Orientation of ³⁹K⁶³Cu in 2 kV/cm and 10 GW/cm²

Treat ³⁹K⁶³Cu as a rigid linear rotor with B = 2.399 GHz. A static field of 2 kV/cm acts on its dipole of 7.38 D, and a nonresonant laser of 10 GW/cm², polarized along that field, acts on its polarizability anisotropy of 15 Å³ (B3LYP/def2-TZVPPD). The coupling is 0.5034 GHz per D·kV/cm and 0.3163 GHz per Å³·GW/cm². In units of B, rounded, with constants dropped and nuclear spin ignored,

H = J² − 3.1 cos θ − 19.8 cos²θ,

where θ is the angle between axis and field. The angular momentum J has projection M = 1 on the field. Bound the lowest energy E in this sector, and its ⟨cos θ⟩. All claims are about this model, not about experiment.

Bounds, including derived ones and the tabulated min U and max U, are rounded outwards (lower ones down, upper ones up). Slacks come from the printed numbers.

Put c = cos θ and write the state's θ dependence as (1 − c²)^(1/2)f(c). Then H takes f to −(1 − c²)f″ + 4cf′ + (2 − 3.1c − 19.8c²)f. Dropping the derivatives gives E ≥ −20.90, from c = 1. The field-free state f = 1 has ⟨c⟩ = 0 and ⟨c²⟩ = 0.2, so E ≤ −1.960.

For f = exp(∫W dc) the local energy is

U = 2 − 3.1c − 19.8c² + 4cW − (1 − c²)(W′ + W²),

and Barta's inequalities put E between its least and greatest values on [−1, 1]. The least is concave in W, so finding a good polynomial W is a convex problem.

W = 0.8 gives U = 1.36 + 0.1c − 19.16c², with minima −17.9 at c = −1 and −17.7 at c = 1.

W = 1 + 2.8c gives U = −1.8 − 4.7c − 12.64c² + 5.6c³ + 7.84c⁴, with minima −7.50 at c = −1 and −7.60 at c = 0.77.

W = 1.968 + 2.894c − 1.325c² gives U ≈ −4.767 − 3.9688c − 4.617c² + 11.1099c³ + 1.4044c⁴ − 7.6691c⁵ + 1.7556c⁶, with minima −6.754 at c = −0.85, −6.753 at c = 0.65 and −6.752 at c = 1.

In the table, Ritz's upper bound uses a polynomial f of one degree more than W. Degree 25 gives E ≤ −6.60054377, which is 4.64 below the field-free state's energy. Slack is the distance from min U up to that bound, relative to 4.64. The moments are those of the dual optimum, an uncertified distribution on the lowest points of U.

degree of W | min U | slack | max U | Ritz | ⟨c⟩ | ⟨c²⟩ | time
0 | −18 | 246% | 1.4 | −3.6 | 0.000 | 1.000 | 30 ms
1 | −7.7 | 24% | −1.3 | −5.65 | 0.650 | 0.591 | 40 ms
2 | −6.76 | 3.4% | −4.2 | −6.34 | 0.696 | 0.566 | 70 ms
3 | −6.630 | 0.63% | 2.0 | −6.558 | 0.674 | 0.563 | 90 ms
5 | −6.613 | 0.27% | −3.4 | −6.60008 | 0.712 | 0.563 | 100 ms
7 | −6.6027 | 0.046% | −5.3 | −6.6005420 | 0.714 | 0.563 | 300 ms
10 | −6.60069 | 0.0032% | −5.4 | −6.60054377 | 0.718 | 0.563 | 500 ms

The state of degree 25 has ⟨c⟩ = 0.718 and ⟨c²⟩ = 0.563. Altogether −6.60069 ≤ E ≤ −6.60054377, or about −15.83 GHz for ³⁹K⁶³Cu. Barta's lower bound is closer than Ritz's upper one at degree 2 and 3. The constant W = 3.1/4 would make U flat, and the bound exact, if the cos²θ coupling were W² ≈ 0.601 in place of 19.8.

E is concave in the coupling x = 3.1 of cos θ, with slope −⟨cos θ⟩. Lower bounds on either side (each from its own W), with the Ritz bound at x (rounded up), therefore enclose the slope. W of degree 0 gives E ≥ −26 at x = −26.9 and E ≥ −31 at 33.1, so (−26 + 6)/30 ≤ ⟨cos θ⟩ ≤ (−6 + 31)/30, or −0.7 ≤ ⟨cos θ⟩ ≤ 0.9. W of degree 1 gives E ≥ −5.9 at x = 0.1 and E ≥ −9.6 at 6.1, so (−5.9 + 6.6)/3 ≤ ⟨cos θ⟩ ≤ (−6.6 + 9.6)/3, or 0.23 ≤ ⟨cos θ⟩ ≤ 1.00 (one side is trivial). W of degree 10 gives E ≥ −6.52897 at x = 3 and E ≥ −6.67256 at 3.2, so (−6.52897 + 6.60054)/0.1 ≤ ⟨cos θ⟩ ≤ (−6.60054 + 6.67256)/0.1, or 0.7157 ≤ ⟨cos θ⟩ ≤ 0.7202. The mean dipole of ³⁹K⁶³Cu along the field is between 5.281 and 5.316 D.

Gaps and ratios use the printed bounds unless stated. Intermediate decimals and uncertified values are each rounded from full precision. The final lower bound is the table's at degree 10.